The kinetic energy of triplet BS⁺ from energy bounds alone

BS⁺ has a bond of 1.71 Å, with z pointing from B to S. Ĥ is the Coulomb Hamiltonian of 8 electrons (12 more are frozen) in 8 orbitals: 5σ² 6σ² 2π³ 7σ¹ of Hartree–Fock (ROHF) in cc-pVTZ, and the 3 virtual combinations closest to the STO-3G space. Its rounded integrals define a finite-basis problem, not the continuum one. Energies are in mEh, with totals counted from E(ROHF) = −421.824 Eh. The spin-averaged Fock levels are 5σ −1266 (74% on S), 6σ −855 (73% on S), 2π −702/−532, 7σ −491 (95% on B), 3π −117/−105 and 8σ 234 (53% on B). Percentages are uncertified weights of orbitals on atoms and, below, of vectors in excitations i → a of the ROHF determinant (only the largest are listed).

ψ is the lowest of 592 ³B₂ states (in C₂v), and A is the kinetic energy, ½Σp² over the 8 active electrons (in Eh). Operators are projected on these states. Enclose ⟨A⟩ in ψ from the concavity of the lowest energy of Ĥ + λA, using a sharp floor under the second level and these trial states, found anew at each λ in fixed orbitals: configuration interaction truncated by excitation rank. Bounds are rounded outwards. Widths are taken from the printed bounds; other table entries, intermediate steps and diagnostics use unrounded values.

As exceptions, the worked example's bounds on ⟨A⟩, its δ, each λ* and ratios quoted in the text come from the printed numbers. The Ritz bound U is rounded up, and Temple's L down.

Shell by shell, ROHF gives 2×2.230 (5σ) + 2×1.992 (6σ) + 3×1.653 (2π) + 1.182 (7σ) ≈ 14.59. A's spectrum lies between A₋ = 9.9 and A₊ = 20.4. With ψ as a trial state, the lowest ³B₂ level of Ĥ + λ(A − 14.6) obeys E₀(λ) ≤ E₀(0) + λ(⟨A⟩ − 14.6). So ⟨A⟩ is enclosed by a Ritz bound U ≥ E₀(0) and Temple's L = E − σ²/(β − E) ≤ E₀(±λ), where E and σ are a trial state's mean energy and spread. β is the second level (at λ = 0, 87% 2π → 3π) rounded down, and is proved by an untimed Cholesky factorization after lifting the lowest state. λ is in mEh per Eh.

CISDT (288 functions) has U = −53.65. At λ = 50, L = −62.214 − 48.068²/(174 + 62.214) ≈ −72.00, so ⟨A⟩ ≥ 14.6 + (−72.00 + 53.65)/50 ≈ 14.23. At λ = −50, L = −57.590 − 30.478²/(123 + 57.590) ≈ −62.74, so ⟨A⟩ ≤ 14.6 + (−53.65 + 62.74)/50 ≈ 14.79.
λ | E | σ | β | L | ⟨A⟩
−200 | −169.27 | 67.5 | −73 | −216.63 | ≤ 15.42
−100 | −75.95 | 29.6 | 76 | −81.72 | ≤ 14.89
−50 | −57.59 | 30.5 | 123 | −62.74 | ≤ 14.79
−20 | −53.64 | 36.3 | 143 | −60.33 | ≤ 14.94
−10 | −53.39 | 38.3 | 149 | −60.66 | ≤ 15.31
0 | −53.66 | 40.3 | 154 | −61.50 | –
10 | −54.42 | 42.2 | 159 | −62.78 | ≥ 13.68
20 | −55.67 | 44.0 | 163 | −64.51 | ≥ 14.05
50 | −62.21 | 48.1 | 174 | −72.00 | ≥ 14.23
100 | −81.73 | 50.9 | 174 | −91.88 | ≥ 14.21
200 | −148.67 | 44.6 | 109 | −156.40 | ≥ 14.08

Summed over excited states, the uncertified curvature −E₀″(0) is χ = 2×0.204²/236 (46% 6σ → 7σ) + 2×0.334²/358 (50% 2π → 3π) + 2×0.347²/600 (49% 6σ 7σ → 3π²) + 2×0.419²/1188 (45% 5σ → 8σ) + … ≈ 0.00494. If the uncertainty δ = U − L(0) = 7.85 and χ stayed constant, ±λ would give a width of 2δ/λ + χλ, which is least, 0.56, at λ* = √(15.70/0.00494) ≈ 56. Of the actual 0.56, rounding aside, about 49% comes from the errors of L, 45% from curvature and the rest from the error of U. Upper bounds E cannot replace L: doing so at λ = ±1 would claim [14.5457, 14.5507], and miss the true 14.5423.

For each trial space, trying round λ in a range set by λ*, the excitation gap and A's spread, and with the width in units of 0.0433, the distance from ROHF's 14.5856 to the uncertified true 14.5423:
trial | dimension | ms each | δ | λ* | best λ tried | lower | upper | width
ROHF | 1 | <0.1 | 400 | 400 | 100, −50 | A₋ | A₊ | 240
CIS | 14 | 0.2 | 380 | 390 | 200, −100 | 12.8 | 18.3 | 130
CISD | 91 | 0.5 | 33 | 120 | ±100 | 14.1 | 15.9 | 42
CISDT | 288 | 4 | 7.8 | 56 | ±50 | 14.23 | 14.79 | 13
CISDTQ | 502 | 15 | 1.1 | 21 | ±20 | 14.44 | 14.66 | 5.1
CISDTQ5 | 582 | 20 | 0.0041 | 1.3 | ±1 | 14.535 | 14.550 | 0.35

From CISDT to CISDTQ5, δ shrinks 1900-fold and the width 37-fold. The ROHF value, 14.5856, is first excluded by CISDTQ5, and that proves that correlation in this space lowers ⟨A⟩ by 0.035 to 0.051 Eh. Of the uncertified shift, −0.0433, changes of occupation (chiefly 5σ −0.011, 6σ −0.034, 2π −0.059, 3π +0.083 and 8σ +0.026) supply 0.0208. The other −0.0641 is off-diagonal, A_pq times the density matrix, with its largest terms from 2π–3π (2×0.591×(−0.0867) ≈ −0.10), 2π–3π (2×0.590×(−0.0310) ≈ −0.037) and 7σ–8σ (2×0.456×0.0388 ≈ 0.035).

Varying B–S, with new orbitals but λ kept near its best value above, CISDTQ5 gives:
B–S | ROHF value | β − U | δ | λ | lower | upper
1.50 Å | 15.288 | 271 | 0.0015 | ±1 | 15.2460 | 15.2543
1.71 Å | 14.586 | 208 | 0.0041 | ±1 | 14.535 | 14.550
2.00 Å | 14.185 | 145 | 0.0070 | ±2 | 14.166 | 14.184
2.30 Å | 14.337 | 108 | 0.0012 | ±0.5 | 14.2345 | 14.2419
2.70 Å | 14.427 | 118 | 9.9×10⁻⁵ | ±0.5 | 14.3746 | 14.3771

So ⟨A⟩ is lower at 2.00 Å than at any other value shown.